Bose–Bose mixture on the diamond chain at filling 1/2 + 1/2

Each site of the infinite diamond chain (each hub A is linked to the next through two B sites, which share a rung) holds any number of bosons a and b, with n = n_a + n_b. An A site (1/3 of all) has 4 side bonds, and a B site has 2 side bonds and 1 rung bond.
H = −Σ_side K_ij − ¼ Σ_rung K_ij + Σ u_i, with K_ij = a_i†a_j + ½b_i†b_j + h.c. and u = 8n_a(n_a − 1) + 8n_b(n_b − 1) + 32n_a n_b.
Bound e, the lowest energy per site at mean density ⟨n_a⟩ = 1/2 and ⟨n_b⟩ = 1/2.

Bounds and percentage ranges are rounded outwards (lower ends down, upper ends up). Gaps and other percentages come from the printed numbers.

Anderson's bound writes H as a sum of overlapping cluster Hamiltonians h, each at least its lowest level. A chemical potential handles the density: replacing u by v = u − 7.8n_a − 8.48n_b shifts e by −8.14. Each h conserves N = Σ n, so small N can be diagonalized (levels at or near the minimum are rounded down, to certified floors). For the tail of large N, h is bounded by a sum of one-site floors, since K_ij ≤ κ_i + κ_j with κ = n_a + ½n_b, and minimizing over the composition gives u ≥ 8n² − 8n. Of the coefficients of n_a and n_b, the lower is used for n.
A side bond, from A to B, has h = −K₁₂ + ¼v₁ + (4/9)v₂. On |0, ab⟩, |b, a⟩, |a, b⟩, |ab, 0⟩ it is [524/75, −1/2, −1, 0; −1/2, −419/75, 0, −1; −1, 0, −5147/900, −1/2; 0, −1, −1/2, 3.93]. For N = 0…3 the lowest levels, with their (N_a, N_b), are 0, −3.963 (1, 0), −6.0635 (0, 2), −4.967 (3, 0). For whole n the floor is 2n² − 4.95n ≥ 3n − 7.9 on A and (32/9)n² − (361/45)n ≥ 3n − 352/45 on B, so h ≥ 3N − 283/18, which is at least −3.7223 from N = 4 on.
A rung bond has h = −¼K₁₂ + (1/9)(v₁ + v₂). On |a, b⟩, |ab, 0⟩ (symmetrized) it is [−407/225, −3/8; −3/8, 131/75]. For N = 0…2 the lowest levels, with their (N_a, N_b), are 0, −1.117 (1, 0), −1.919 (0, 2). For whole n the floor is (8/9)n² − (361/180)n ≥ 0.7n − 167/90 on each end, so h ≥ 0.7N − 167/45, which is at least −1.6112 from N = 3 on.
So e ≥ 8.14 + 4/3 × (−6.0635) + 1/3 × (−1.919) ≥ −0.585.

For the star of bonds around an A site, let h be 0.84u − 5.3n_a − 5.7n_b at the centre, plus the mean of 0.6u − 1.9n_a − 2.1n_b − 2.28K over its 4 side neighbours. For N = 0…7 the lowest levels, with their (N_a, N_b), are 0, −5.762 (0, 1), −6.488 (2, 0), −7.206 (3, 0), −7.711 (4, 0), −7.9709 (0, 5), −6.818 (6, 0), −5.284 (7, 0). For whole n the floor is 6.72n² − 14.3n ≥ 1.38n − 8.96 on the centre and 1.2n² − 2.245n ≥ 1.38n − 2.45 on each of 4 tips, so h ≥ 1.38N − 18.76, which is at least −7.72 from N = 8 on.
For the star of bonds around a B site, let h be 0.69u − 4.98n_a − 5.24n_b at the centre, plus the mean of 0.08u − 0.315n_a − 0.295n_b − 0.86K over its 2 side neighbours, plus 0.01u − 0.125K for its rung neighbour. For N = 0…7 the lowest levels, with their (N_a, N_b), are 0, −5.259 (0, 1), −5.453 (0, 2), −5.603 (0, 3), −5.6149 (4, 0), −5.494 (5, 0), −5.277 (6, 0), −4.967 (7, 0), and none is below −4.556 from there to N = 10. For whole n the floor is 5.52n² − 11.485n ≥ 0.69n − 6.655 on the centre, 0.32n² − 0.9075n ≥ 0.69n − 1.915 on each of 2 tips and 0.08n² − 0.205n ≥ 0.69n − 2.49 on one tip, so h ≥ 0.69N − 12.975, which is at least −5.385 from N = 11 on.
The stars add up to H with u replaced by u − 5.93n_a − 6.29n_b, so e ≥ 6.11 + 1/3 × (−7.9709) + 2/3 × (−5.6149) ≥ −0.291.

Trial states bound e from above. The best Gutzwiller product of one-site states that was found without phase separation has n = 1. On-site energy 0 and hopping 0 give e ≤ 0.000. Products of clusters of 2 sites, holding 1/4 of the side bonds and 1/2 of the rung bonds, give −0.067. Matrix-product states of bond dimension 2, 4, 8 and 12 give −0.075, −0.160, −0.211 and −0.230. Separating the species, each at density 1, in a matrix-product state, gives 1/2 × (−0.378) + 1/2 × (−0.088), or e ≤ −0.233.

In the table, a cluster's bonds first have equal weights within a class, each with its share of its ends. Then each u, n_a, n_b and bond gets its own weight. The chemical potential is optimized for every entry. Sectors up to the listed N (lower for a row's smaller clusters) are certified one by one, on symmetric states, which hold the lowest level by Perron–Frobenius. A star's rim is the bonds among its tips. Gaps from the reweighted bounds to −0.233 are relative to T = 0.497, the size of the hopping energy in the phase-separated state.
clusters | sites | N ≤ | states in the largest sector | e ≥ (equal) | e ≥ (reweighted) | gap | seconds
bonds | 2, 2 | 18 | 100 | −0.584 | −0.573 | 68% | 2
pairs of adjacent bonds of one class + rung bonds | 3, 3, 2 | 7 | 78 | −0.442 | −0.385 | 31% | 0.7
triangles | 3 | 7 | 78 | −0.428 | −0.428 | 39% | 0.2
two triangles on one bond | 4 | 8 | 349 | −0.316 | −0.316 | 17% | 0.5
stars | 5, 4 | 12 | 2524 | −0.324 | −0.285 | 10% | 12
stars with their rims | 5, 4 | 10 | 2288 | −0.320 | −0.285 | 10% | 6

Once averaged over the lattice's symmetries, a state has the same ⟨n⟩, ⟨u⟩ and ⟨K⟩ throughout each class, and reweighting exploits that. The optimum of the equally weighted stars with their rims has these uncertified averages:
part | averages | its best share of the class's u or K
α: 1 A site of degree 4 | ⟨n⟩ = 1.00, ⟨u⟩ = 0.25 | 0.83
β: 4 B sites of degree 2 | ⟨n⟩ = 1.00, ⟨u⟩ = 0.08 | 0.29
4 side bonds α–β | ⟨K⟩ = 0.19 | 0.57
2 rung bonds β–β | ⟨K⟩ = 0.09 | <0.01
γ: 2 B sites of degree 3 | ⟨n⟩ = 1.00, ⟨u⟩ = 0.56 | 0.71
δ: 2 A sites of degree 2 | ⟨n⟩ = 1.00, ⟨u⟩ = 0.63 | 0.17
4 side bonds γ–δ | ⟨K⟩ = 0.79 | 0.43
1 rung bond γ–γ | ⟨K⟩ = 0.51 | 1.00
After reweighting, ⟨u⟩ = 0.49 on A sites, ⟨u⟩ = 0.28 on B sites, ⟨K⟩ = 0.46 on side bonds and ⟨K⟩ = 0.26 to 0.32 on rung bonds. Leaving the weights of n, of u or of the bonds unoptimized gives −0.301, −0.312 or −0.292. With all weights free, also making equivalent sites agree on every P(n) up to n = 4 adds nothing visible. Thus −0.285 ≤ e ≤ −0.233, and the Gutzwiller bound is too high by 46% to 58% of T.

With the hopping scaled by s, using reweighted two triangles on one bond:
s | e ≥ | Gutzwiller e ≤
1/4 | −0.018 | 0.000
1/2 | −0.074 | 0.000
3/4 | −0.172 | 0.000
5/4 | −0.507 | 0.000
3/2 | −0.742 | −0.004
2 | −1.326 | −0.210
As e is concave in s, the true hopping energy at s = 1 is at least (−0.742 + 0.233)/0.5 = −1.018 and at most (−0.233 + 0.074)/0.5 = −0.318.